Bounds on the lowest ²Eu and ⁴A₂g levels of He₄H₂⁷⁺ (regular octahedron, R = 2.5 bohr)

Three electrons move in the continuum around fixed nuclei: He(1) and He(2) are the poles of a regular octahedron with every edge R, and He(3), H(1), He(4) and H(2) go round its equator, where R = 2.5. In atomic units Ĥ = h₁ + h₂ + h₃ + 1/r₁₂ + 1/r₁₃ + 1/r₂₃, with h = −∇²/2 − 2/r_He(1) − 2/r_He(2) − 2/r_He(3) − 1/r_H(1) − 2/r_He(4) − 1/r_H(2). Energies omit the nuclear repulsion, 8·2/2.5 + 4·4/2.5 + 1/3.5355 + 2·4/3.5355 ≈ 15.346. The point group is D4h, with He(1) at (0, −1.77, 0) and H(1) at (0, 0, 1.77) and the others placed by symmetry. In each of the sectors ²Eu (transforming like x) and ⁴A₂g (transforming like xy(x² − y²)), the levels are E₀ ≤ E₁ ≤ …, with each multiplet counted once. Enclose E₀.

Bounds are rounded outwards (lower ones and ρ down, upper ones up). Percentage gaps come from the printed numbers.

The simplest bound unites the centres. With the hydrogen-like g_A = −∇²/2 − 10/r_A, h = (1/5)g_He(1) + (1/5)g_He(2) + (1/5)g_He(3) + (1/10)g_H(1) + (1/5)g_He(4) + (1/10)g_H(2), so dropping the repulsion and filling each g's shells gives at least −112.5 for doublets (1s² 2s) and −75 for quartets (1s 2s 2p). The states of h below −2.32 are counted by the eigenvalues above 1 of its Birman–Schwinger kernel. Expanding that in 1710 Sturmians, with a bound on the rest, shows that eigenvalue number 23 is at most 0.97, so there are only 22: 4×a₁g + 4×eu + 2×b₁g + 3×a₂u + b₂g + eg + b₂u + b₁u. Gaussian orbitals |i⟩ approximate those, and b₂g + a₁g + eg + eu more allow for correlation. Bounds on their residuals prove h ≥ Σ eᵢ|i⟩⟨i| − 2.32(1 − P), where P projects on all 28. These are the main ones used below, with their radius about the centre of charge, their mean inverse distance from each kind of centre (which shows where they sit) and their e:

orbital | √⟨r²⟩ | ⟨1/r_He(1)⟩ | ⟨1/r_H(1)⟩ | e
1a₁g | 1.64 | 0.71 | 0.46 | −5.309
1eu | 1.82 | 0.78 | 0.42 | −5.007
1b₁g | 1.90 | 0.83 | 0.40 | −4.796
1a₂u | 1.80 | 0.45 | 0.74 | −4.034
2a₁g | 1.7 | 0.60 | 0.63 | −3.989
1b₂g | 2.1 | 0.50 | 0.39 | −3.354
2eu | 2.0 | 0.57 | 0.43 | −3.157

Without repulsion a configuration has its bare energy, the sum of its e. Bazley's projection restores part of the repulsion: by Cauchy–Schwarz, 1/r₁₂ is at least the operator that is (Q r₁₂ Q)⁻¹ on a set Q of orbital pairs and 0 elsewhere. One use of it is to split Ĥ into pairs, as half the sum of hᵢ + hⱼ + 2/rᵢⱼ. Each term is then above −9.581 (³Eu) as a triplet and −9.709 (¹A₁g) as a singlet. That gives (3/4)(−9.581 − 9.709) ≥ −14.468 for doublets, which have on average 3/2 pairs of each kind, and (3/2)(−9.581) ≥ −14.372 for quartets, whose three pairs are all triplets. With the three projected repulsions kept together, a state with an electron outside P is only known to lie above the other two electrons' bound plus that electron's −2.32. That is a ceiling on the bounds, at −10.120 − 2.32 = −12.440 for doublets and −9.938 − 2.32 = −12.258 for quartets. With all pairs in Q, the sectors with the lowest bounds are:

sector | lowest configuration | bare | configurations | E₀ ≥
²Eu | (1a₁g)² 1eu | −5.309 − 5.309 − 5.007 = −15.625 | 955 | −14.247
²B₁g | (1a₁g)² 1b₁g | −5.309 − 5.309 − 4.796 = −15.414 | 477 | −14.118
²B₂g | 1a₁g (1eu)² | −5.309 − 5.007 − 5.007 = −15.323 | 477 | −14.063
²A₁g | 1a₁g (1eu)² | −5.309 − 5.007 − 5.007 = −15.323 | 520 | −13.914
²A₂g | 1a₁g (1eu)² | −5.309 − 5.007 − 5.007 = −15.323 | 435 | −13.872
⁴A₂g | 1a₁g (1eu)² | −5.309 − 5.007 − 5.007 = −15.323 | 221 | −14.141
⁴Eu | 1a₁g 1eu 1b₁g | −5.309 − 5.007 − 4.796 = −15.112 | 410 | −13.943
⁴B₂g | (1eu)² 1b₁g | −5.007 − 5.007 − 4.796 = −14.810 | 208 | −13.676
⁴Eg | 1a₁g 1eu 1a₂u | −5.309 − 5.007 − 4.034 = −14.350 | 409 | −13.104
⁴B₂u | 1a₁g 1b₁g 1a₂u | −5.309 − 4.796 − 4.034 = −14.139 | 201 | −12.861

The next bare energies in ²Eu are 1a₁g 1eu 1b₁g at −15.112, (1eu)³ at −15.021 and 1eu (1b₁g)² at −14.599. The next bare energies in ⁴A₂g are (1eu)² 2a₁g at −14.003, 1a₁g 1eu 2eu at −13.473 and 1a₁g 1b₁g 1b₂g at −13.459. With Q limited to pairs of the lowest orbitals (29 s in all), the ceiling and the first two levels' bounds are:

orbitals | ²Eu ceiling | E₀ ≥ | E₁ ≥ | ⁴A₂g ceiling | E₀ ≥ | E₁ ≥
3 | −12.460 | −14.753 | −14.601 | −12.426 | −14.203 | −13.604
4 | −12.459 | −14.295 | −13.944 | −12.274 | −14.187 | −13.604
5 | −12.457 | −14.294 | −13.944 | −12.274 | −14.187 | −13.604
7 | −12.453 | −14.280 | −13.850 | −12.267 | −14.168 | −13.105
12 | −12.443 | −14.262 | −13.836 | −12.261 | −14.155 | −12.744
17 | −12.442 | −14.254 | −13.826 | −12.259 | −14.147 | −12.724
22 | −12.441 | −14.252 | −13.823 | −12.259 | −14.146 | −12.717
24 | −12.440 | −14.249 | −13.819 | −12.258 | −14.143 | −12.714
28 | −12.440 | −14.247 | −13.817 | −12.258 | −14.141 | −12.711

For a normalized ψ of K symmetrized correlated Gaussians, λ = ⟨Ĥ⟩ is an upper bound and r = (Ĥ − λ)ψ is the residual. If λ < ρ ≤ E₁, then (Ĥ − E₀)(Ĥ − ρ) ≥ 0, which gives Temple's E₀ ≥ λ − ‖r‖²/(ρ − λ). Even with half its kinetic energy, h is certified to stay above −10. So with T the electrons' kinetic energy and any s > 0, Ĥ + c ≥ (T + s)/2 for c = 30 + s/2. Dividing the product by Ĥ + c discounts the residual's short wavelengths, and gives the weighted bound E₀ ≥ λ − μ(ρ + c)/(ρ − λ) for a certified μ ≥ 2⟨r|(T + s)⁻¹|r⟩. Both norms are rounded up far enough to cover the rounding of λ.

²Eu has ρ = −13.817, s = 5 and c = 32.5:

K | λ | ‖r‖² | μ | Temple's bound | weighted bound | seconds
1 | −13.351 | 8.78 | 0.648 | no bound | no bound | 0.2
2 | −13.608 | 9.42 | 0.454 | no bound | no bound | 0.4
4 | −13.934 | 9.84 | 0.314 | −98.1 | −64.075 | 0.8
8 | −14.106 | 9.26 | 0.181 | −46.2 | −25.808 | 1.9
16 | −14.175 | 6.39 | 0.0694 | −32.1 | −17.797 | 6.5
32 | −14.205 | 4.22 | 0.0255 | −25.1 | −15.433 | 23
64 | −14.215 | 2.80 | 0.00936 | −21.26 | −14.655 | 73

In the last row ρ − λ = 0.398, so the weighted bound subtracts 0.00936·18.683/0.398 ≤ 0.440.

⁴A₂g has ρ = −12.711, s = 5 and c = 32.5:

K | λ | ‖r‖² | μ | Temple's bound | weighted bound | seconds
1 | −13.611 | 12.0 | 0.631 | −27.0 | −27.486 | 0.3
2 | −13.885 | 10.2 | 0.265 | −22.58 | −18.352 | 0.6
4 | −14.062 | 8.32 | 0.114 | −20.23 | −15.732 | 1.8
8 | −14.107 | 5.48 | 0.0319 | −18.04 | −14.560 | 4.2
16 | −14.120 | 3.15 | 0.0121 | −16.36 | −14.290 | 13
32 | −14.1247 | 1.65 | 0.00268 | −15.30 | −14.1623 | 37
64 | −14.12582 | 0.839 | 0.000660 | −14.719 | −14.13506 | 130

In the last row ρ − λ = 1.41482, so the weighted bound subtracts 0.000660·19.789/1.41482 ≤ 0.00924.

Here are the lower bounds together. In brackets is each one's gap to the best upper bound, relative to the ionization energy (the ion's ground energy, from a separate trial function, less this level's upper bound: −10.110 + 14.215 = 4.105 for ²Eu) and the mean electron repulsion (1.167 for ⁴A₂g).

method | ²Eu | ⁴A₂g
united centres | −112.5 (2394%) | −75 (5216%)
bare | −15.625 (34%) | −15.323 (103%)
pairs | −14.468 (6.2%) | −14.372 (21%)
Bazley, 28 orbitals | −14.247 (0.78%) | −14.141 (1.3%)
Temple | −21.26 (172%) | −14.719 (51%)
weighted | −14.655 (11%) | −14.13506 (0.79%)
E₀ ∈ | [−14.247, −14.215] | [−14.13506, −14.12582]

⁴A₂g − ²Eu is in [0.07994, 0.12118], and the first row whose bound on ⁴A₂g proves that order is "Bazley, 28 orbitals". Adding at least 15.345 for the centres puts ²Eu above 1.098, at least 7.098 above separated ground-state He⁺ + He⁺ + He⁺ + He²⁺ + H⁺ + H⁺ (−2 − 2 − 2 = −6). Adding at least 15.345 for the centres puts ⁴A₂g above 1.209, at least 7.209 above separated ground-state He⁺ + He⁺ + He⁺ + He²⁺ + H⁺ + H⁺. The lowest doublet is ²Eu, as the same methods give ²B₁g ≥ −14.118, ²B₂g ≥ −14.063, ²A₁g ≥ −13.914 and at least −13.872 in every other sector. The lowest quartet is ⁴A₂g, as the same methods give ⁴Eu ≥ −13.943, ⁴B₂g ≥ −13.676, ⁴Eg ≥ −13.104 and at least −12.861 in every other sector. The last trial functions have these means, which are not bounds (Σ runs over the electrons or their pairs, and equivalent centres are averaged):

state | kinetic energy | r₁₂ | Σ1/rᵢⱼ | Σ1/r_He(1) | Σ1/r_H(1)
²Eu | 4.923 | 2.70 | 1.265 | 2.225 | 1.303
⁴A₂g | 5.470 | 2.79 | 1.167 | 2.278 | 1.271